Two-mode Dicke model of 10 + 2 qubits

Qubits with Pauli matrices X, Y, Z form groups of N = 10 and 2, and Σₛ sums over group s. They couple to two untruncated modes through q = a + a†, q′ = b + b† and yₛ = ΣₛXᵢ/√Nₛ. In units of a's quantum,
H = a†a + b†b + 0.125Σ₁Zᵢ + 0.5Σ₂Zᵢ + 0.2qy₁ + 0.3qy₂ − 0.4q′y₁ + 0.2q′y₂.
Enclose the ground energy E over all spin sectors, and ⟨q²⟩.

Bounds are rounded outwards (lower ones down, upper ones up), and product states' energies are rounded up. Gaps come from the printed numbers.

With |A|² = A†A, a†a = |a − a†|²/4 + q²/4 − 1/2, so the commuting coordinates x = (q, q′, y₁, y₂) have the potential xᵀKx/4, with K = [1, 0, 0.4, 0.6; 0, 1, −0.8, 0.4; 0.4, −0.8, 0, 0; 0.6, 0.4, 0, 0]. The qubits' splittings are Δ = 0.25, 1. If each group were an oscillator (Holstein–Primakoff), the squared frequencies would be the eigenvalues of diag(1, 1, 0.25, 1)(K + diag(0, 0, 0.25, 1)), so z⁴ − 3.0625z³ + 2.4675z² − 0.235z − 0.0676 = 0 and z ≈ −0.118, 0.282, 1.18, 1.72. A negative root means that ⟨X⟩ = 0 is unstable at large N, so there is no estimate. A product state with ⟨X⟩ = 0.951, −0.318, and each mode in its best Gaussian state, gives E ≤ −3.2237. Ritz's method on 16368 permutation-symmetric states about ⟨X⟩ = 0 gives E ≤ −3.3005, a gain of C ≈ 0.0768.

From below, subtract |A|²/4 for one operator A on each mode and each qubit, as if the ground state were a Gaussian in x.
For a: A = (a − a†) + 0.955q − 0.027q′ + 0.374y₁ + 0.328y₂. Its commutator leaves (0.955 − 1)/2 = −0.0225.
For b: A = (b − b†) − 0.027q + 0.975q′ − 0.81y₁ + 0.219y₂. Its commutator leaves (0.975 − 1)/2 = −0.0125.
For a qubit of group 1: A = −icY + 0.902(X − y₁/√10) + (0.042q − 0.091q′ + 0.105y₁ + 0.006y₂)/√10. Its own X has the weight 0.902 + (0.105 − 0.902)/10 = 0.8223, so c = 0.25/0.8223 ≈ 0.30403 makes the commutator supply 0.125Z. In the sum over the group, Σ(X − y/√N)² = N − y² and its cross terms cancel, so the group costs 10(c² + 0.902²)/4 ≤ 2.2651.
For a qubit of group 2: A = −icY + 1.079(X − y₂/√2) + (0.291q + 0.194q′ + 0.053y₁ + 1.002y₂)/√2. Its own X has the weight 1.079 + (1.002 − 1.079)/2 = 1.0405, so c = 1/1.0405 ≈ 0.96108, and the cost is 2(c² + 1.079²)/4 ≤ 1.044.
Let W's rows be the linear forms in x that end each A. What is left of K is
K + diag(0, 0, 0.902², 1.079²) − WᵀW = [0.000801, −0.000522, 0.001127, 0.000839; −0.000522, 0.002729, −0.000879, 0.001489; 0.001127, −0.000879, 0.003794, 0.000982; 0.000839, 0.001489, 0.000982, 0.004656].
That is positive semidefinite, with the nonzero pivots 8.0e-4, 0.0024, 0.0022, 0.0020, so E ≥ −0.0225 − 0.0125 − 2.2651 − 1.044 = −3.3441.

With more digits, and with parts of W left out:
restriction | lower bound | gap/C | time
no x in the modes' A (adiabatic) | −4.224 | 12 | 10 ms
W diagonal | −4.247 | 12 | 10 ms
no q or q′ in the qubits' A | −3.398 | 1.3 | 10 ms
no y in the modes' A | −3.821 | 6.8 | 10 ms
no restriction | −3.3345 | 0.44 | 10 ms

Re-optimized squares give H + 0.05q² ≥ −3.2438 and H − 0.05q² ≥ −3.4667. Subtracting E ≤ −3.3005 and dividing shows 1.134 ≤ ⟨q²⟩ ≤ 3.324 in the ground state, where a's vacuum has 1.

With one thing changed, and C taken afresh in each row:
change | product state's ⟨X⟩ | its energy | oscillator estimate | E | gap/C
mode–qubit couplings × 0.25 | 0, 0 | −2.250000 | −2.264757 | [−2.264676, −2.264664] | 8.2e-4
× 0.5 | 0, 0 | −2.25000 | −2.32513 | [−2.32051, −2.31977] | 0.011
× 0.75 | 0.834, −0.117 | −2.477 | unstable | [−2.586, −2.552] | 0.45
× 1.5 | 0.991, −0.8 | −5.880 | unstable | [−5.992, −5.940] | 0.87
× 2 | 0.997, −0.936 | −9.979 | unstable | [−10.066, −10.003] | 2.6
each N × 4 | 0.951, −0.318 | −12.895 | unstable | [−13.005, −12.973] | 0.41
each N × 20 | 0.951, −0.318 | −64.475 | unstable | [−64.586, −64.553] | 0.42